Ising model on the triangular lattice, with J₁, J₃, J₄ and J₅

The infinite triangular lattice consists of the integer points (x, y), with metric R² = x² + xy + y². Each site has a spin σ = ±1, and H = Σ J σᵢσⱼ, counting each pair once, with couplings labelled by symmetry class.

class | R² | example | pairs per site
1 | 1 | (0,0) to (1,0) | 3
3 | 4 | (0,0) to (2,0) | 3
4 | 7 | (0,0) to (2,1) | 6
5 | 9 | (0,0) to (3,0) | 3

Bound the ground-state energy per site, E₀, for (J₁, J₃, J₄, J₅) = (−3, 1, 1, 1), (−5, 4, 2, 3), (4, 1, −1, 1), (−3, 2, 1, −1), (4, 1, 1, 3), (5, 1, 2, 1), (3, 1, 1, −1) and (5, −5, −4, 3).

With spatial averages C = ⟨σᵢσⱼ⟩, the energy per site is E = 3J₁C₁ + 3J₃C₃ + 6J₄C₄ + 3J₅C₅. An inequality that holds in every state of a small cluster can be averaged over all the cluster's symmetry images. That makes it a linear constraint on these moments in any configuration, periodic or not. Below, a, b, c, … are the values on a cluster's sites, in order, and brackets give the classes of their pairs. Each step adds a constraint that the last optimum violates, and minimizes E again. The steps were picked from a wider search, with the final certificate known.

For (−3, 1, 1, 1), E = −9C₁ + 3C₃ + 6C₄ + 3C₅. Term by term, E ≥ −21 at the moments (C₁, C₃, C₄, C₅) = (1, −1, −1, −1).
On the straight row a (0,0), b (1,0), c (2,0) [ab, bc in class 1; ac in 3], ⟨(a−b+c)²⟩ = 3 − 4C₁ + 2C₃ ≥ 1, as the sum is odd, so L₁ = 1 − 2C₁ + C₃ ≥ 0. It was −2 at the last optimum; now linear programming gives E ≥ −15 at (1, 1, −1, −1).
On the equilateral triangle a (3,0), b (0,1), c (1,3) [all pairs in class 4], (a+b+c)² ≥ 1 gives L₂ = 1 + 3C₄ ≥ 0. It was −2; now E ≥ −11 at (1, 1, −1/3, −1).
On (0,0), (1,0), (3,0) [ab in 1; bc in 3; ac in 5], (a−b+c)² ≥ 1 gives L₃ = 1 − C₁ − C₃ + C₅ ≥ 0. It was −2; now E ≥ −9 at (1/3, −1/3, −1/3, −1).
On (0,0), (3,0), (0,3) [all pairs in class 5], (a+b+c)² ≥ 1 gives L₄ = 1 + 3C₅ ≥ 0. It was −2; now E ≥ −23/3 at (5/9, 1/9, −1/3, −1/3).
The certificate is E + 23/3 = 4L₁ + 2L₂ + L₃ + (2/3)L₄, in which no term is negative. From above, a search of periodic cells suggests σ = −1 only where y ≡ 0, 1, 2 mod 6 (6-site cell). Per cell 4 of 18, 8 of 18, 24 of 36 and 12 of 18 pairs are antiparallel, which matches the optimum, so E₀ = −23/3.
Relative to the ordering energy (a uniformly random configuration’s energy minus this one’s), 23/3, the gap went 174%, 96%, 43%, 17%, 0, and dropping one constraint reopens it to 96% (L₁), 52% (L₂), 17% (L₃) or 17% (L₄). For general couplings the multipliers are J₃ − J₁ on L₁, 2J₄ on L₂, −J₁ − 2J₃ on L₃ and (J₁ + 2J₃ + 3J₅)/3 on L₄. Varying J₅ alone, the proof holds for J₅ ≥ 1/3.

For (−5, 4, 2, 3), E = −15C₁ + 12C₃ + 12C₄ + 9C₅. With L₁ to L₄, E ≥ −19 at (0, −1, −1/3, −1/3).
On (0,0), (2,0), (0,2) [all pairs in class 3], (a+b+c)² ≥ 1 gives L₅ = 1 + 3C₃ ≥ 0. It was −2; now E ≥ −16 at (1/3, −1/3, −1/3, −1/3).
The certificate is E + 16 = (15/2)L₁ + 4L₂ + 3L₄ + (3/2)L₅. Take σ = −1 only where x − y ≡ 0, 1, 2, 3 mod 8 (8-site cell). Per cell 8 of 24, 16 of 24, 32 of 48 and 16 of 24 pairs are antiparallel, which matches the optimum, so E₀ = −16.
Relative to the ordering energy, 16, the gap went 19%, 0, and dropping one constraint reopens it to 63% (L₁), 50% (L₂), 38% (L₄) or 19% (L₅). The simpler choice of σ = −1 only where y ≡ 0, 1, 2 mod 6 (6-site cell) has moments (5/9, 1/9, −1/3, −1/3), so the certificate's nonzero term is L₅ = 4/3, and it lies (3/2)·(4/3) = 2 above the lower bound.

For (4, 1, −1, 1), E = 12C₁ + 3C₃ − 6C₄ + 3C₅. With L₁ to L₅, E ≥ −20 at (−1, −1/3, 1, −1/3).
On (0,0), (1,0), (0,1) [all pairs in class 1], (a+b+c)² ≥ 1 gives L₆ = 1 + 3C₁ ≥ 0. It was −2; now E ≥ −12 at (−1/3, −1/3, 1, −1/3).
On (0,0), (2,1), (1,2) [bc in 1; ab, ac in 4], (b+c−a)² ≥ 1 gives L₇ = 1 + C₁ − 2C₄ ≥ 0. It was −4/3; now E ≥ −8 at (−1/3, −1/3, 1/3, −1/3).
The certificate is E + 8 = L₄ + L₅ + 3L₆ + 3L₇. Take σ = −1 only where x − y ≡ 0, 1 mod 4 (4-site cell). Per cell 8 of 12, 8 of 12, 8 of 24 and 8 of 12 pairs are antiparallel, which matches the optimum, so E₀ = −8.
Relative to the ordering energy, 8, the gap went 150%, 50%, 0, and dropping one constraint reopens it to 25% (L₄), 25% (L₅), 75% (L₆) or 50% (L₇). As C₄ = 1/3 + (1/6)L₆ − (1/2)L₇, any configuration within ε of E₀ has 1/3 − (1/6)ε ≤ C₄ ≤ 1/3 + (1/18)ε.

For (−3, 2, 1, −1), E = −9C₁ + 6C₃ + 6C₄ − 3C₅. With L₁ to L₇, E ≥ −10 at (1/3, −1/3, −1/3, 1).
On (0,0), (3,0), (0,1) [ac in 1; bc in 4; ab in 5], (b+c−a)² ≥ 1 gives L₈ = 1 − C₁ + C₄ − C₅ ≥ 0. It was −2/3; now E ≥ −8 at (1/3, −1/3, −1/3, 1/3).
The certificate is E + 8 = 3L₁ + L₂ + L₅ + 3L₈. Take σ = −1 only where y ≡ 0, 1 mod 4 (4-site cell). Per cell 4 of 12, 8 of 12, 16 of 24 and 4 of 12 pairs are antiparallel, which matches the optimum, so E₀ = −8.
Relative to the ordering energy, 8, the gap went 25%, 0, and dropping one constraint reopens it to 50% (L₁), 25% (L₂), 25% (L₅) or 25% (L₈). For general couplings the multipliers are (3J₅ − 3J₁)/2 on L₁, 2J₄ + J₅ on L₂, (J₁ + 2J₃ − J₅)/2 on L₅ and −3J₅ on L₈. Varying J₄ alone, the proof holds for J₄ ≥ 1/2.

For (4, 1, 1, 3), E = 12C₁ + 3C₃ + 6C₄ + 9C₅. With L₁ to L₈, E ≥ −10 at (−1/3, −1/3, −1/3, −1/3).
On a (0,−1), b (−1,0), c (2,0), d (1,1), e (0,2) [ab, cd, de in 1; ce in 3; ac, ad, bd, be in 4; ae, bc in 5], ⟨(a+b+c+d+e)²⟩ = 5 + 6C₁ + 2C₃ + 8C₄ + 4C₅ ≥ 1, so L₉ = 2 + 3C₁ + C₃ + 4C₄ + 2C₅ ≥ 0. It was −4/3; now E ≥ −8 at (−1/3, −1/3, 0, −1/3).
On a (0,0), b (1,0), c (2,0), d (3,0), e (0,3) [ab, bc, cd in 1; ac, bd in 3; be, ce in 4; ad, ae, de in 5], ⟨(a+b+c+d+e)²⟩ = 5 + 6C₁ + 4C₃ + 4C₄ + 6C₅ ≥ 1, so L₁₀ = 2 + 3C₁ + 2C₃ + 2C₄ + 3C₅ ≥ 0. It was −2/3; now E ≥ −22/3 at (−1/3, 1/9, −1/9, −1/3).
The certificate is E + 22/3 = (4/3)L₄ + 2L₆ + L₉ + L₁₀. Take σ = −1 only where x − y ≡ 0, 1, 3, 5, 8, 10 mod 12 (12-site cell). Per cell 24 of 36, 16 of 36, 40 of 72 and 24 of 36 pairs are antiparallel, which matches the optimum, so E₀ = −22/3.
Relative to the ordering energy, 22/3, the gap went 36%, 9.1%, 0, and dropping one constraint reopens it to 21% (L₄), 36% (L₆), 9.1% (L₉) or 9.1% (L₁₀). The simpler choice of σ = −1 only where y ≡ 0 mod 2 (2-site cell) has moments (−1/3, 1, −1/3, −1/3), so the certificate's nonzero term is L₁₀ = 4/3, and it lies 4/3 above the lower bound.

For (5, 1, 2, 1), E = 15C₁ + 3C₃ + 12C₄ + 3C₅. With L₁ to L₁₀, E ≥ −9 at (−1/3, −1/3, −1/3, 1/3).
The certificate is E + 9 = 2L₂ + (1/2)L₅ + (7/2)L₆ + (3/2)L₉. Take σ = −1 only where x − y ≡ 0, 1, 3, 6 mod 8 (8-site cell). Per cell 16 of 24, 16 of 24, 32 of 48 and 8 of 24 pairs are antiparallel, which matches the optimum, so E₀ = −9.
Relative to the ordering energy, 9, dropping one constraint reopens the gap to 15% (L₂), 11% (L₅), 67% (L₆) or 7.4% (L₉). As C₅ = 1/3 − (2/3)L₂ − (1/6)L₅ − (1/2)L₆ + (1/2)L₉, any configuration within ε of E₀ has 1/3 − (1/3)ε ≤ C₅ ≤ 1/3 + (1/3)ε.

For (3, 1, 1, −1), E = 9C₁ + 3C₃ + 6C₄ − 3C₅. With L₁ to L₁₀, E ≥ −9 at (−1/3, −1/3, −1/3, 1).
The certificate is E + 9 = 2L₂ + L₅ + 3L₆ + 3(1 − C₅). Take σ = +1 only where x − y ≡ 0 mod 3 (3-site √3×√3 cell). Per cell 6 of 9, 6 of 9, 12 of 18 and 0 of 9 pairs are antiparallel, which matches the optimum, so E₀ = −9.
Relative to the ordering energy, 9, dropping one constraint reopens the gap to 7.4% (L₂), 22% (L₅) or 56% (L₆). For general couplings the multipliers are 2J₄ on L₂, J₃ on L₅, J₁ on L₆ and −3J₅ on (1 − C₅). Varying J₄ alone, the proof holds for J₄ ≥ 0.

For (5, −5, −4, 3), E = 15C₁ − 15C₃ − 24C₄ + 9C₅. With L₁ to L₁₀, E ≥ −31 at (−1/3, 1, 1/3, −1/3).
On (0,0), (0,1), (2,1) [ab in 1; bc in 3; ac in 4], (a+b−c)² ≥ 1 gives L₁₁ = 1 + C₁ − C₃ − C₄ ≥ 0. It was −2/3; now E ≥ −23 at (1/9, 5/9, 5/9, −1/3).
On (0,0), (3,0), (0,2) [ac in 3; bc in 4; ab in 5], (a+b−c)² ≥ 1 gives L₁₂ = 1 − C₃ − C₄ + C₅ ≥ 0. It was −4/9; now E ≥ −21 at (−1/3, 1/3, 1/3, −1/3).
On a (0,−1), b (2,−1), c (−1,0), d (0,0), e (1,0), f (2,0), g (−1,1), k (1,1), add these lines, whose means follow the arrows:
  2(ac + bf + cg + fk) + ad + be + cd + dg + ef + ek → 14C₁
  −(ce + df) − 2(ab + gk) → −6C₃
  −2(af + ak + bc + bg + ck + fg) → −12C₄
  −2cf → −2C₅
  2(ag + bk) − (ae + bd + dk + eg) → 0, in a further class 2, with R² = 3
Over 2⁸ states the least sum is −6, so L₁₃ = 3 + 7C₁ − 3C₃ − 6C₄ − C₅ ≥ 0. It was −2; now E ≥ −189/11 at (1/33, 5/33, 17/33, −1/3).
On a (2,−1), b (0,0), c (1,0), d (2,0), e (3,0), f (0,1), g (1,1), k (2,1), l (−1,2), m (0,2), o (1,2), p (2,2), r (0,3), add:
  cd + cf + cg + dg + dk + fg + fm + gk + gm + go + ko + mo − (ac + ad + bc + bf + de + ek + fl + kp + lm + mr + op + or) → 0, in class 1
  co + dm + fk − (af + ak + bd + bm + ce + cl + dp + eo + fr + kr + lo + mp) → −9C₃
  −(am + ao + bk + bo + cp + cr + dl + dr + ef + em + fp + kl) → −12C₄
  2(al + ap + be + br + er + lp) → 12C₅
  ck + cm + df + do + fo + km − (ag + bg + eg + gl + gp + gr) → 0, in class 2
Over 2¹³ states the least sum is −9, so L₁₄ = 3 − 3C₃ − 4C₄ + 4C₅ ≥ 0. It was −28/33; now E ≥ −15 at (−1/3, 1, −1/3, −1/3).
The certificate is E + 15 = (15/7)L₁₃ + (39/14)L₁₄ + (3/14)(1 − C₃). Take σ = +1 everywhere. Per cell 0 of 3, 0 of 3, 0 of 6 and 0 of 3 pairs are antiparallel, and the moments are (1, 1, 1, 1), so E₀ = −15.
Relative to the ordering energy, 15, the gap went 107%, 53%, 40%, 15%, 0, and dropping one constraint reopens it to 30% (L₁₃) or 15% (L₁₄).

The searches whose results were kept took 1 s.